36 spin-polarized electrons on Haldane's sphere at 2l = 45 with V₁ and V₃ repulsion

N = 36 spin-polarized electrons share the 46 orbitals of one Landau level on a sphere, a finite shell with l = 45/2. That is the value 2l = (5/4) N of the conjugate Laughlin ν = 4/5 state. With n_m the number of pairs of angular momentum 2l − m (m odd), and Haldane's pseudopotentials V_m as coefficients,
H = n₁ + 0.25 n₃.
Bound the ground-state energy E.

Bounds are rounded outwards (lower ones down, upper ones up), and the certificate's constant down. Gaps come from the printed numbers.

The 23 numbers n_m ≥ 0 sum to 630. Spread evenly over the pair states they give 67.11, the mean energy of all 4.1×10⁹ states. The occupations 0111111111100001111111111111111000011111111110 of the L_z orbitals give E ≤ 63.55. An unrestricted determinant (0.7 s) gives E ≤ 62.77. Gaps to the best upper bound are given as shares of the 4.34 gained below that mean.

Minimizing ⟨H⟩ over mean n_m, under conditions that every state obeys, bounds E from below. The rank-k density multipole has the square G_k = 36 + 2 Σ R_k(m) n_m ≥ 0, where the 6j symbol in R_k(m) = 46(−1)^m{45/2 45/2 45−m; 45/2 45/2 k} makes it a polynomial in x = (45 − m)(46 − m)/1057.5 − 1: R₁ = x, R₂ = (2115 x² + 2 x − 705)/1408. The ten holes form h_m = n_m − (13/23) w_m ≥ 0 pairs in a channel of w_m states, so n₁ ≥ 1157/23, n₃ ≥ 1105/23, n₅ ≥ 1053/23 and so on.
The G_k with k ≤ 3 leave the bound at the trivial 0.
With G₁, …, G₄ alone, the minimum 26.67 has n₃ ≈ 106.70, n₅ ≈ 140.39, n₁₇ ≈ 30.39, n₁₉ ≈ 284.31 and n₄₅ ≈ 68.22, where R₄ ≈ −0.407, −0.368, 0.190, 0.011, 1.000 and G₁ = G₂ = G₃ = G₄ = 0. Dually, with rounded multipliers, every V_m ≥ 0.0797 + 0.3137 R₁ + 0.4005 R₂ + 0.3812 R₃ + 0.2146 R₄, and Σ R_k n_m ≥ −18, so E ≥ 630·0.0797 − 18·1.3100 ≥ 26.63.
With G₁, …, G₅ alone, the minimum 47.92 has n₁ ≈ 3.97, n₃ ≈ 175.83, n₁₃ ≈ 186.90, n₁₅ ≈ 91.47, n₂₉ ≈ 52.62 and n₃₁ ≈ 119.21, where R₅ ≈ −0.173, −0.393, 0.006, −0.206, 0.414, 0.401 and G₁ = G₂ = G₃ = G₄ = G₅ = 0. Dually, again with rounded multipliers, every V_m ≥ 0.1321 + 0.4011 R₁ + 0.5226 R₂ + 0.5211 R₃ + 0.3430 R₄ + 0.1749 R₅, so E ≥ 630·0.1321 − 18·1.9627 ≥ 47.89.
With G₁, …, G₆ alone, the minimum 54.43 has n₁ ≈ 54.43, n₅ ≈ 163.53, n₁₃ ≈ 92.22, n₁₅ ≈ 129.21, n₂₇ ≈ 139.24, n₂₉ ≈ 22.31 and n₄₅ ≈ 29.07, where R₆ ≈ −0.347, 0.259, −0.316, −0.231, −0.042, −0.256, 1.000 and G₁ = G₂ = G₃ = G₄ = G₅ = G₆ = 0.
With G₁, …, G₁₀ alone, the minimum 55.81 has n₁ ≈ 48.17, n₃ ≈ 30.58, n₅ ≈ 121.26, n₁₁ ≈ 65.30, n₁₃ ≈ 114.33, n₂₁ ≈ 127.73, n₂₉ ≈ 16.67, n₃₁ ≈ 86.14 and n₄₅ ≈ 19.81, where R₁₀ ≈ −0.348, 0.247, −0.282, −0.010, −0.249, 0.033, 0.234, 0.309, 1.000 and G₁ = G₂ = G₃ = G₄ = G₅ = G₆ = G₉ = G₁₀ = 0.
Each row gives the bound, and the multipole that its minimum violates most, both from unrounded n_m.
conditions | E ≥ | gap | worst multipole | time
G_k, k ≤ 3 | 0.00 | 1446% | G₄ = −419 | 2 ms
G_k, k ≤ 4 | 26.67 | 832% | G₅ = −408 | 4 ms
G_k, k ≤ 5 | 47.92 | 342% | G₆ = −314 | 5 ms
G_k, k ≤ 6 | 54.43 | 192% | G₉ = −236 | 6 ms
G_k, k ≤ 8 | 54.43 | 192% | G₉ = −236 | 8 ms
G_k, k ≤ 10 | 55.81 | 160% | G₁₁ = −235 | 10 ms
G_k, k ≤ 12 | 57.13 | 130% | G₁₃ = −93 | 20 ms
G_k, k ≤ 16 | 57.32 | 126% | G₁₇ = −154 | 30 ms
G_k, k ≤ 20 | 57.74 | 116% | G₂₁ = −55 | 40 ms
G_k, k ≤ 28 | 57.92 | 112% | G₃₀ = −23 | 0.2 s
G_k, k ≤ 45 | 57.96 | 111% | all ≥ 0 | 0.6 s
all G_k, holes | 62.31 | 11% | all ≥ 0 | 1 s

A rounded certificate for the full linear program subtracts
h₁ + 0.25 h₃
from H, leaving the constant 62.31521 and pair energies ≥ 0.00000. So E ≥ 0 + 62.31521 ≥ 62.31. The best trial state's excess of 0.46 over that sits, by unrounded values, in h₃ (77%) and h₁ (23%).

For cubic O, O†O + OO† has no three-body part, so it constrains the n_m too. Its positivity for O = a†a†a† (T1: 63 blocks up to 8×8, 0.3 s) leaves the bound as it is. Adding O = a†a†a (T2: 67 blocks up to 23×23, 0.7 s) leaves the bound as it is. In all, 62.31 ≤ E ≤ 62.77.

The mean n_m for m ≤ 19 at each optimum, and the structure factor from all the unrounded n_m (uncertified):
m | x | spread evenly | linear program | best trial
1 | 0.87 | 54.17 | 50.30 | 50.41
3 | 0.71 | 51.74 | 48.04 | 49.45
5 | 0.55 | 49.30 | 54.14 | 50.42
7 | 0.40 | 46.87 | 46.78 | 49.89
9 | 0.26 | 44.43 | 45.93 | 46.41
11 | 0.13 | 42.00 | 39.00 | 42.25
13 | −0.001 | 39.57 | 41.87 | 38.71
15 | −0.12 | 37.13 | 37.93 | 35.87
17 | −0.23 | 34.70 | 35.65 | 33.68
19 | −0.34 | 32.26 | 29.96 | 31.97
G_k/36 for k = 1, …, 12, linear program: 0, 0, 0, 0.42, 0, 0.72, 0.14, 0.50, 0, 0.36, 0, 0.58.
Best trial: 0.01, 0.04, 0.07, 0.11, 0.46, 0.44, 0.22, 0.24, 0.26, 0.28, 0.28, 0.29.

Adding ⟨H⟩ ≤ 62.77 and extremizing each quantity proves that every ground state has 50.30 ≤ ⟨n₁⟩ ≤ 50.76, 48.04 ≤ ⟨n₃⟩ ≤ 49.87, 0.50 ≤ ⟨G₅⟩ ≤ 28.07 and G₁ ≤ 10.7. As L(L + 1) = 528.75 G₁, its angular momentum is L ≤ 74, out of a possible 180.